Diffusion coefficient of an exclusion process whose hops depend on four neighbours

Each site of an infinite chain is empty (0) or holds a particle (1). Strings of adjacent sites change at these rates:
001000 ⇌ 000100: 2 both ways
001001 ⇌ 000101: 1 both ways
001010 ⇌ 000110: 1 both ways
001011 ⇌ 000111: 3 both ways
011000 ⇌ 010100: 1 both ways
011001 ⇌ 010101: 3 both ways
011010 ⇌ 010110: 1 both ways
011011 ⇌ 010111: 1 both ways
101000 ⇌ 100100: 1 both ways
101001 ⇌ 100101: 1 both ways
101010 ⇌ 100110: 3 both ways
101011 ⇌ 100111: 1 both ways
111000 ⇌ 110100: 3 both ways
111001 ⇌ 110101: 1 both ways
111010 ⇌ 110110: 1 both ways
111011 ⇌ 110111: 1 both ways
In equilibrium the sites are independent, and 0, 1 have probabilities 3/4, 1/4. Particles are conserved, so there is no gap: if nothing else is conserved, hydrodynamics predicts that a wave of small wave number k relaxes at the rate Dk². Bound the Green–Kubo coefficient D.

Bounds are rounded outwards (lower ones down, upper ones up). Percentages come from the printed bounds, and the one after “at least” is rounded down.

The density is 1/4, and the particle number's variance per site is χ = 3/16. By the Varadhan–Spohn formula, Dχ is the infimum of ΣPc(d + δG)². The sum is over the forward moves, of probability P, rate c and particle displacement d, and δG is the change in any weighted count G of local patterns. G = 0 gives Dχ ≤ (243/4096)(2) + (81/4096) + (81/4096) + (27/4096)(3) + (81/4096) + (27/4096)(3) + (27/4096) + (9/4096) + (81/4096) + (27/4096) + (27/4096)(3) + (9/4096) + (27/4096)(3) + (9/4096) + (9/4096) + (3/4096) = 1227/4096, so D ≤ 409/256.

Upper bounds. Let N count a pattern, with * for any site. Scaling one count optimally removes b²/A, where b = ΣPc·d·δG and A = ΣPc·δG². For G = N(1*11) − N(11*1), the flux Pc, in units of 1/32768, splits by (d, δG) as (1, −1): 1971, (1, 0): 6873, (1, 1): 837, (1, 2): 135. The distinct gains from a pattern of up to 5 sites that contains no 0, alone or less its mirror image:
G | b | A | D ≤
N(1*11) | −27/2048 | 801/16384 | 1.579
N(1**11) | 459/65536 | 0.07210 | 1.595
N(1*111) | −81/16384 | 63/4096 | 1.590
N(1*11) − N(11*1) | −27/1024 | 837/8192 | 1.562
N(1**11) − N(11**1) | 459/32768 | 0.09069 | 1.587
N(1*111) − N(111*1) | −81/8192 | 945/32768 | 1.580
Together, N(1*11) − N(11*1), N(1**11) − N(11**1) and N(1*111) − N(111*1) have A = [[837/8192,−135/16384,0.02596], [−135/16384,0.09069,0.02204], [0.02596,0.02204,945/32768]] and b = (−27/1024, 459/32768, −81/8192). The weights −A⁻¹b = (0.136, −0.240, 0.404) remove b·A⁻¹b, and give D ≤ 1.540.

Lower bounds. Take other reversible rates a, of either sign, on the same moves, such that forward minus backward rates in a window equal h(window less its last site) − h(window less its first). Then ΣPa·δG = 0 for every G, and Cauchy–Schwarz gives Dχ ≥ (ΣPad)²/Σ(Pa²/c).
With each rule padded to 6 sites, take a = 10 for 001000→000100, 8 for 001001→000101, 7 for 001010→000110, 8 for 001011→000111, 7 for 011000→010100, 5 for 011001→010101, 7 for 011010→010110, 8 for 011011→010111, 8 for 101000→100100, 6 for 101001→100101, 5 for 101010→100110, 6 for 101011→100111, 8 for 111000→110100, 6 for 111001→110101, 8 for 111010→110110, 9 for 111011→110111. Then h = 10[**1**] − 2[**1*1] − 3[**11*] + 3[**111] + 2[*1**1] + [*1*1*] − 3[*1*11] − 3[*11**] + 3[*111*] + 2[1**1*] − 2[1*1**] − 3[11*1*] + 3[111**], where brackets test a pattern. So Dχ ≥ (387/256)²/(9099/1024), and D ≥ 1.371.

Optimizing over all patterns, or all such rates, within a window:
sites | independent choices of a | D ≥ | D ≤ | seconds
2 | – | – | 1.598 | 0.01
3 | – | – | 1.598 | <0.01
4 | – | – | 1.562 | <0.01
5 | – | – | 1.540 | 0.01
6 | 4 | 1.372 | 1.490 | 0.05
7 | – | – | 1.486 | 0.2
8 | 10 | 1.417 | 1.484 | 0.9
10 | 32 | 1.444 | – | 2

So 1.444 ≤ D ≤ 1.484, a width of 2.7% of the upper bound. The uncorrelated estimate G = 0 is too high by at least 7.6%. With the same rates at other densities (a on 8 sites, G on 7):
density | bound from G = 0 | D ≥ | D ≤
1/28 | 1.875 | 1.867 | 1.870
1/10 | 1.721 | 1.675 | 1.691
1/2 | 1.563 | 1.278 | 1.395
3/4 | 1.286 | 1.144 | 1.199